Bounds on the spread of a π₁ hole in borole

Borole, C₄H₅B, is the planar ring BH–CH–CH–CH–CH, numbered 1 to 5 in that order. The ring atoms lie on a circle in the yz plane, with z pointing from its centre to B1 and numbers increasing from +z towards +y, and outside bonds are radial. Its bonds, and their symmetric copies, are B1–C2 = 1.59, C2–C3 = 1.35, C3–C4 = 1.51, B–H = 1.19 and C–H = 1.09 Å. Ĥ is the Coulomb Hamiltonian of 4 π electrons (30 more are frozen) in 5 orbitals: π₁² π₂² of Hartree–Fock (RHF) in cc-pVDZ, and the 3 virtual π combinations closest to the STO-3G space. Its rounded integrals define a finite-basis problem, not the continuum one. Energies are in eV, with totals counted from E(RHF) = −179.020 Eh. The Fock levels are π₁ −12.29 (28% each on C3 and C4), π₂ −8.44 (31% each on C2 and C5), π₃ 3.20 (46% on B1), π₄ 10.02 (31% each on C3 and C4) and π₅ 10.19 (48% on B1). Percentages are uncertified weights of orbitals on atoms and, below, of vectors in excitations i → a of the RHF determinant (only the largest are listed).

ψ is the lowest of 28 ¹A₁ states (in C₂v). An electron is suddenly removed from π₁. Bound the probability F(t) that the ion is left less than t above ψ, from k Lanczos steps on the normalized hole state. Their diagonal and off-diagonal elements a_k and b_k are fixed by its first 2k energy moments (ψ comes from an untimed, verified diagonalization). Bounds are rounded outwards. Widths are taken from the printed bounds; other table entries, intermediate steps and diagnostics use unrounded values.

The π₁ spin orbital has occupation 0.9689, and its hole spreads over 20 ²B₁ states with mean a₁ = 12.893, against Koopmans' 12.29. The variance, b₁² = 1.433², is 55% π₂² → π₅, 26% π₁² → π₃ and 11% π₁ π₂ → π₄. By Cantelli, F(9) ≤ 1.433²/(1.433² + 3.893²) ≈ 0.120 and F(21) ≥ 8.107²/(1.433² + 8.107²) ≈ 0.969.

With a₂ = 23.811 and b₂ = 6.104, the orthonormal polynomials at t = 15 are p₁ = 2.107/1.433 = 1.4703 and p₂ = (−8.811×1.4703 − 1.433)/6.104 = −2.3571. So a line at 15 can hold at most 1/(1 + 1.4703² + 2.3571²) ≈ 0.115. It does so when the Lanczos matrix is extended to 3×3 with the diagonal element 15 − 6.104×1.4703/(−2.3571) ≈ 18.8, which gives the rounded weights 0.8791 at 12.5, 0.1147 at 15 and 0.0062 at 28. By the Chebyshev–Markov–Stieltjes inequalities, its weight below t, without and with that line, encloses the true one: F(15) is in [0.879, 0.994]. No gap is needed.

The chain goes on with (a, b) = (25.8, 8.2), (26.4, 10.5), …, and 10 steps take 0.8 ms. The table bounds F(t), and its last row the most that any cell of a fine partition of the energy axis can hold:
t | k = 1 | k = 2 | k = 4 | k = 8 | k = 10
9 | [0, 0.120] | [0, 0.021] | [0, 0.003] | [0, 0.001] | [0, 0.001]
11 | [0, 0.365] | [0, 0.109] | [0, 0.031] | [0, 0.001] | [0, 0.001]
12 | [0, 0.721] | [0, 0.429] | [0, 0.227] | [0, 0.004] | [0, 0.001]
13 | [0.005, 1] | [0.113, 0.992] | [0.332, 0.981] | [0.653, 0.694] | [0.663, 0.665]
14 | [0.373, 1] | [0.727, 0.993] | [0.834, 0.986] | [0.977, 0.982] | [0.981, 0.982]
15 | [0.683, 1] | [0.879, 0.994] | [0.911, 0.990] | [0.981, 0.982] | [0.981, 0.982]
17 | [0.891, 1] | [0.947, 0.996] | [0.953, 0.994] | [0.981, 0.982] | [0.981, 0.982]
21 | [0.969, 1] | [0.974, 1] | [0.981, 0.998] | [0.988, 0.996] | [0.991, 0.996]
any one line | ≤ 1 | ≤ 1.00 | ≤ 0.97 | ≤ 0.67 | ≤ 0.67

Diagonalization (uncertified) finds the main lines 0.66 at 12.40 (64% π₁ hole), 0.32 at 13.37 (58% π₂² → π₃) and 0.011 at 20.38 (50% π₂² → π₅). By k = 10, at least 33% of the π₁ hole is provably outside its strongest line.

For each hole, the same bounds on F at a window's two ends bound the weight in it:
hole | occupation | a₁ | b₁ | k | heaviest Ritz line | window | weight in it
π₁ | 0.969 | 12.89 | 1.43 | 10 | 0.664 at 12.40 | 10 to 14 | [0.981, 0.982]
π₂ | 0.955 | 9.23 | 1.48 | 10 | 0.986 at 9.08 | 7 to 11 | [0.985, 0.986]